21 free fermions in a floor plan of ten rectangles

· A B ·
C D E F
G H I ·
J · · ·

The lettered columns are 1, 1, 1 and 3 wide, and the rows, from the top, 1, 2, 2 and 1 high. Spinless fermions fill the lowest 21 levels λₙ of the continuum −∇² in their union, which has hard walls. Bound each level and the total energy. Which particle numbers close a shell?

Bounds, including those on the gaps between levels, are rounded outwards (lower ones down, upper ones up). Gaps and percentages come from the printed bounds.

With area 21, the Li–Yau bound on the sum is 2π×21²/21 ≥ 131.9. Cutting the region into rectangles, and freeing each side that isn't entirely wall, lowers every level. A rectangle's levels are π² times the sum of (half-waves/length)² along x and y:

piece | size | hard on | levels/π²
AB | 2×1 | left, right, top | (1/2)² + (1/2)² = 1/2; 1 + (1/2)² = 5/4; too high: (1/2)² + (3/2)² = 5/2
CDEGHI | 3×4 | left | (1/6)² + 0 = 1/36; (1/6)² + (1/4)² = 13/144; (1/2)² + 0 = 1/4; (1/6)² + (1/2)² = 5/18; (1/2)² + (1/4)² = 5/16; (1/2)² + (1/2)² = 1/2; (1/6)² + (3/4)² = 85/144; (5/6)² + 0 = 25/36; (5/6)² + (1/4)² = 109/144; (1/2)² + (3/4)² = 13/16; (5/6)² + (1/2)² = 17/18; (1/6)² + 1 = 37/36; (1/2)² + 1 = 5/4; too high: (5/6)² + (3/4)² = 181/144
F | 3×2 | right, bottom, top | (1/6)² + (1/2)² = 5/18; (1/2)² + (1/2)² = 1/2; (5/6)² + (1/2)² = 17/18; (1/6)² + 1 = 37/36; (1/2)² + 1 = 5/4; too high: (7/6)² + (1/2)² = 29/18
J | 1×1 | left, right, bottom | 1 + (1/2)² = 5/4; too high: 1 + (3/2)² = 13/4

Hard partitions raise every level:

piece | size | levels/π²
AB | 2×1 | (1/2)² + 1 = 5/4; 1 + 1 = 2; too high: (3/2)² + 1 = 13/4
CDEGHI | 3×4 | (1/3)² + (1/4)² = 25/144; (1/3)² + (1/2)² = 13/36; (2/3)² + (1/4)² = 73/144; (1/3)² + (3/4)² = 97/144; (2/3)² + (1/2)² = 25/36; (2/3)² + (3/4)² = 145/144; 1 + (1/4)² = 17/16; (1/3)² + 1 = 10/9; 1 + (1/2)² = 5/4; (2/3)² + 1 = 13/9; 1 + (3/4)² = 25/16; (1/3)² + (5/4)² = 241/144; (4/3)² + (1/4)² = 265/144; 1 + 1 = 2; too high: (2/3)² + (5/4)² = 289/144
F | 3×2 | (1/3)² + (1/2)² = 13/36; (2/3)² + (1/2)² = 25/36; (1/3)² + 1 = 10/9; 1 + (1/2)² = 5/4; (2/3)² + 1 = 13/9; 1 + 1 = 2; too high: (4/3)² + (1/2)² = 73/36
J | 1×1 | 1 + 1 = 2; too high: 1 + 2² = 5

Crouzeix–Raviart levels μₙ on triangles of diameter at most h give 1/λₙ ≤ 1/μₙ + (0.1893h)² (Liu). This proves λ₂₃ ≥ 18.2, which lets the Lehmann–Goerisch method turn 22 piecewise polynomial Ritz functions into lower bounds. Level by level, there are four lower bounds and two upper ones:

n | ≥ cut | ≥ enclosing 6×6 box | ≥ Liu | ≥ Lehmann | ≤ Ritz | ≤ partitioned
1 | 0.27 | 0.54 | 1.38 | 1.3945 | 1.3946 | 1.72
2 | 0.89 | 1.37 | 2.60 | 2.6247 | 2.6248 | 3.57
3 | 2.46 | 1.37 | 3.27 | 3.2915 | 3.2916 | 3.57
4 | 2.74 | 2.19 | 4.26 | 4.2902 | 4.2903 | 5.01
5 | 2.74 | 2.74 | 4.84 | 4.8902 | 4.8904 | 6.65
6 | 3.08 | 2.74 | 5.49 | 5.5346 | 5.5347 | 6.86
7 | 4.93 | 3.56 | 6.65 | 6.7113 | 6.7114 | 6.86
8 | 4.93 | 3.56 | 7.23 | 7.3126 | 7.3127 | 9.94
9 | 4.93 | 4.66 | 8.39 | 8.4820 | 8.4821 | 10.49
10 | 5.82 | 4.66 | 9.18 | 9.3098 | 9.3100 | 10.97
11 | 6.85 | 4.93 | 10.20 | 10.3606 | 10.3609 | 10.97
12 | 7.47 | 5.48 | 10.41 | 10.5389 | 10.5391 | 12.34
13 | 8.01 | 5.48 | 10.86 | 10.9907 | 10.9908 | 12.34
14 | 9.32 | 6.85 | 11.31 | 11.4549 | 11.4551 | 12.34
15 | 9.32 | 6.85 | 11.74 | 11.8917 | 11.8918 | 14.26
16 | 10.14 | 7.12 | 13.18 | 13.3777 | 13.3781 | 14.26
17 | 10.14 | 7.12 | 13.55 | 13.7541 | 13.7544 | 15.43
18 | 12.33 | 7.95 | 14.30 | 14.5141 | 14.5151 | 16.52
19 | 12.33 | 7.95 | 15.21 | 15.4602 | 15.4611 | 18.17
20 | 12.33 | 8.77 | 15.47 | 15.7582 | 15.7609 | 19.74
21 | 12.33 | 9.32 | 15.73 | 16.0176 | 16.0189 | 19.74

Below, bracketing sums the cut and partitioned columns, and the finer Liu row and the last row sum theirs. The other rows are separate runs. Rows with a polynomial degree use Lehmann–Goerisch and Ritz, on meshes that are plain or graded towards the re-entrant corners. Liu's totals are compared with the last upper bound.

method | size | total ≥ | total ≤ | gap/upper | time
bracketing | 4 and 4 pieces | 143 | 232 | 38% | –
Liu, h = 0.56 | 406 edges | 165.1 | – | 17% | 70 ms
Liu, h = 0.14 | 6808 edges | 195.2 | – | 1.4% | 1.2 s
degree 2 | 119 functions | no bound, as Ritz value 22 is 19.60 | 214.4 | – | 10 ms
degree 3 | 286 functions | 192.4 | 199.3 | 3.5% | 40 ms
degree 3, graded | 694 functions | 195.1 | 198.7 | 1.8% | 80 ms
degree 5, graded | 3156 functions | 197.9601 | 197.9688 | 0.0044% | 0.2 s

With λ₂₂ ≥ 17.1173, the lower bounds' mean spacing is 0.749. The widest proved gaps follow 15 particles (at least 1.48, or 2.0 spacings), one particle (at least 1.23, or 1.6 spacings) and six particles (at least 1.17, or 1.6 spacings). Even the narrowest, after eleven particles, is at least 0.17, so all 21 levels are simple.